Bounds on the pair-binding energy of a wheel with 7 spokes in the attractive Hubbard model

The eight sites have one orbital each, and the 14 bonds are 1–2–…–8, 1–7, 1–8, 2–8, 3–8, 4–8, 5–8 and 6–8. The Hamiltonian is H = −t Σ hᵢⱼ + U Σ nᵢ↑nᵢ↓, where hᵢⱼ = Σσ (c†ᵢσ cⱼσ + h.c.) hops along a bond. Here t = 1 and U = −6, so energies are in units of t.

E(N) is the lowest energy of this finite lattice model with N electrons and any spin. We bound Δ = E(10) + E(8) − 2E(9).

Bounds are rounded outwards (lower ones down, upper ones up). Differences and percentages come from the printed numbers.

The one-electron levels are −3.8284, −1.2470 (twice), 0.4450 (twice), 1.8019 (twice) and 1.8284, so nine free electrons leave an open shell, with three in the two orbitals at 0.4450.

energy | N = 8 | N = 9 | N = 10 | second difference
free electrons | −11.7548 | −11.3098 | −10.8648 | 0.0000
least interaction energy | −24 | −24 | −30 | −6
best determinant found (upper bounds) | −27.649 | −28.725 | −32.987 | −3.186
Lanczos vector (upper bounds) | −28.955 | −30.069 | −34.276 | −3.093

The Lanczos vectors have spins 0, 1/2 and 0. To prove Δ < 0, a lower bound on E(9) must exceed the mean of its neighbours' upper bounds, −31.6155. For each N we minimize ⟨H⟩ over moments for which ⟨A†B⟩ is a positive semidefinite matrix and ⟨A†(Σnᵢ − N)⟩ = 0, averaging over the 14 permutations of the sites that preserve H, and verify the dual solution in interval arithmetic. For N = 9 every multiplet has a member with total Sᶻ = ½, so that is fixed too. Rung 0 draws A and B from 1, cᵢσ, nᵢ, nᵢ↑nᵢ↓, cᵢ↑cᵢ↓ and the spins Sᵢ, and each later rung adds a family, all together with adjoints, spin-rotated images and i ↔ j.

rung | added | most moments | seconds | E(8) ≥ | E(9) ≥ | E(10) ≥ | Δ ≥ | Δ ≤
0 | – | 49 | 0.1 | −35.755 | −35.310 | −40.865 | −16.482 | 7.389
1 | nᵢ↓cᵢ↑ on the 8 sites | 67 | 0.1 | −30.138 | −31.608 | −35.240 | −5.240 | −0.015
2 | c†ⱼ↓cᵢ↑cᵢ↓ on the 14 bonds | 171 | 0.3 | −29.923 | −31.445 | −35.064 | −4.849 | −0.341
3 | nᵢcⱼ↑ on the 14 bonds | 315 | 0.8 | −29.264 | −30.831 | −34.522 | −3.648 | −1.569
4 | c†c and cc on all 28 pairs (the D, Q and G conditions) | 505 | 2.6 | −29.197 | −30.703 | −34.476 | −3.535 | −1.825
5 | c†ₖ↓cᵢ↑cᵢ↓ on the 14 pairs i, k two bonds apart | 684 | 4.5 | −29.132 | −30.593 | −34.426 | −3.420 | −2.045
6 | nᵢcₖ↑ on the 14 pairs i, k two bonds apart | 779 | 5.8 | −29.104 | −30.498 | −34.390 | −3.356 | −2.235
7 | Sᶻᵢcⱼ↑ + S⁻ᵢcⱼ↓ on the 14 bonds | 1081 | 13 | −29.088 | −30.458 | −34.373 | −3.323 | −2.315

Rung 1 is the first to prove Δ < 0, so no chemical potential makes N = 9 the ground state. Moving one electron between two separate copies that hold 9 each lowers their total energy by 2.315 to 3.323. The last brackets on the three energies are 0.133, 0.389 and 0.097 wide, which makes that on Δ 1.008 wide, or 33% of the trial states' |Δ|.

Rung 7 gives these bounds when it is told less about the sector. With only the mean number fixed, it admits an equal mixture of 8 and 10 electrons, so no list of operators could prove Δ < 0.

rung 7 with | E(8) ≥ | E(9) ≥ | E(10) ≥ | Δ ≥ | Δ ≤
no condition on Sᶻ | −29.088 | −31.786 | −34.373 | −3.323 | 0.341
only ⟨Σnᵢ⟩ = N | −29.088 | −31.786 | −34.373 | −3.323 | 0.341

These are some of the last rung's uncertified moments, with the symmetry-averaged trial states' in brackets.

moment | N = 8 | N = 9 | N = 10
⟨n₁⟩ | 1.066 (1.070) | 1.204 (1.215) | 1.350 (1.357)
⟨n₈⟩ | 0.539 (0.508) | 0.575 (0.494) | 0.549 (0.501)
Σ⟨nᵢ↑nᵢ↓⟩ | 3.398 (3.391) | 3.631 (3.564) | 4.477 (4.471)

Around other electron numbers, rung 7 gives:

N | E(N) ≥ | E(N) ≤ | Δ ≥ | trial Δ | Δ ≤
5 | −18.725 | −18.454 | – | – | –
6 | −23.251 | −23.123 | 2.523 | 3.176 | 3.432
7 | −24.998 | −24.616 | −3.107 | −2.846 | −2.082
8 | −29.088 | −28.955 | 2.454 | 3.225 | 3.491
9 | −30.458 | −30.069 | −3.323 | −3.093 | −2.315
10 | −34.373 | −34.276 | 2.657 | 3.274 | 3.468
11 | −35.437 | −35.209 | −3.125 | −2.996 | −2.540
12 | −39.170 | −39.138 | 3.009 | 3.245 | 3.309
13 | −39.830 | −39.822 | – | – | –